The best order of 6 unequal ions on a ring

6 classical particles move on a circle of radius 1: 3 of kind A (charge q = 1) and 3 of kind B (charge q = 3). A pair at chord distance r adds qq′/r. Find the order in the ground state, and enclose its energy E₀.

Bounds, including the cost of other orders, are rounded outwards (lower ones down, upper ones up), and the closest rival's energy down and its slack up. Percentages come from the printed bounds.

Clusters first. Each pair is best off diametrically opposite, which gives AA 3 × 0.5, AB 9 × 1.5, BB 3 × 4.5. So E₀ ≥ 28.5. The sum of a triple's three such pair energies has the minimum (certified as below) AAA 1.7321 (×1), AAB 3.9541 (×9), ABB 8.4374 (×9), BBB 15.5885 (×1). Each pair lies in 4 triples, and dividing the total by 4 gives E₀ ≥ 32.21. The 15 clusters of 4, divided by 6, give 35.16. The 6 clusters of 5, divided by 4, give 37.68.

In a fixed cyclic order a pair's angle θ stays between 0 and 2π, and with r = 2 sin(θ/2) its energy has a second derivative of at least (1/8)qq′. Under shifts δ with Σqδ = 0, the pairs' Taylor terms ½ × (1/8)qq′(δ − δ′)² add up to (3/4)Σqδ², as Σq = 12. So trial angles with net torques G (per radian) bound their whole order by E ≥ E_trial − Σ (1/3)G²/q. Take ABABAB at 0, 60, 120, 180, 240, 300 degrees. For each later particle, a row gives the distance, the pair energy and the torque on that particle, each calculated from the angles.
A₁ | 1, 3, 2.59808 | 1.73205, 0.57735, 0.16667 | 2, 1.5, 0 | 1.73205, 0.57735, −0.16667 | 1, 3, −2.59808
B₂ | 1, 3, 2.59808 | 1.73205, 5.19615, 1.5 | 2, 1.5, 0 | 1.73205, 5.19615, −1.5
A₃ | 1, 3, 2.59808 | 1.73205, 0.57735, 0.16667 | 2, 1.5, 0
B₄ | 1, 3, 2.59808 | 1.73205, 5.19615, 1.5
A₅ | 1, 3, 2.59808
The torques on each particle cancel, so there is no slack.
The rows' pair energies sum to 8.6547 + 14.8923 + 5.07735 + 8.19615 + 3. The minimum for ABABAB is therefore in [39.82050, 39.82051].

trial for ABABAB | lower | upper | gap/E₀
equal spacing | 39.82050 | 39.82051 | only rounding
Measured from the final upper bound, the cluster bounds leave 28%, 19%, 12% and 5.4%.

The closest rival, AABABB, taken at 0, 39, 98, 158, 218, 301, has the torques −0.06314, 0.1093, −0.07504, −0.04421, −0.00654, 0.07962, so it can't go below its energy less its slack, 39.9026 − 0.0073 = 39.8953. Certifying all 3 orders (up to rotation and reflection) at their equilibria, in interval arithmetic, took under 0.01 s.
rank | order | spacings, each to the nearest degree | E, at least
1 | ABABAB | 60, 60, 60, 60, 60, 60 | 39.82050
2 | AABABB | 39, 58, 60, 60, 83, 59 | 39.9018
3 | AAABBB | 38, 38, 58, 84, 84, 58 | 40.015
The first equilibrium's energy is at most 39.82051. So 39.82050 ≤ E₀ ≤ 39.82051, and the ground state is ABABAB. Any inequivalent order costs at least 0.081 more, about 0.20% of E₀.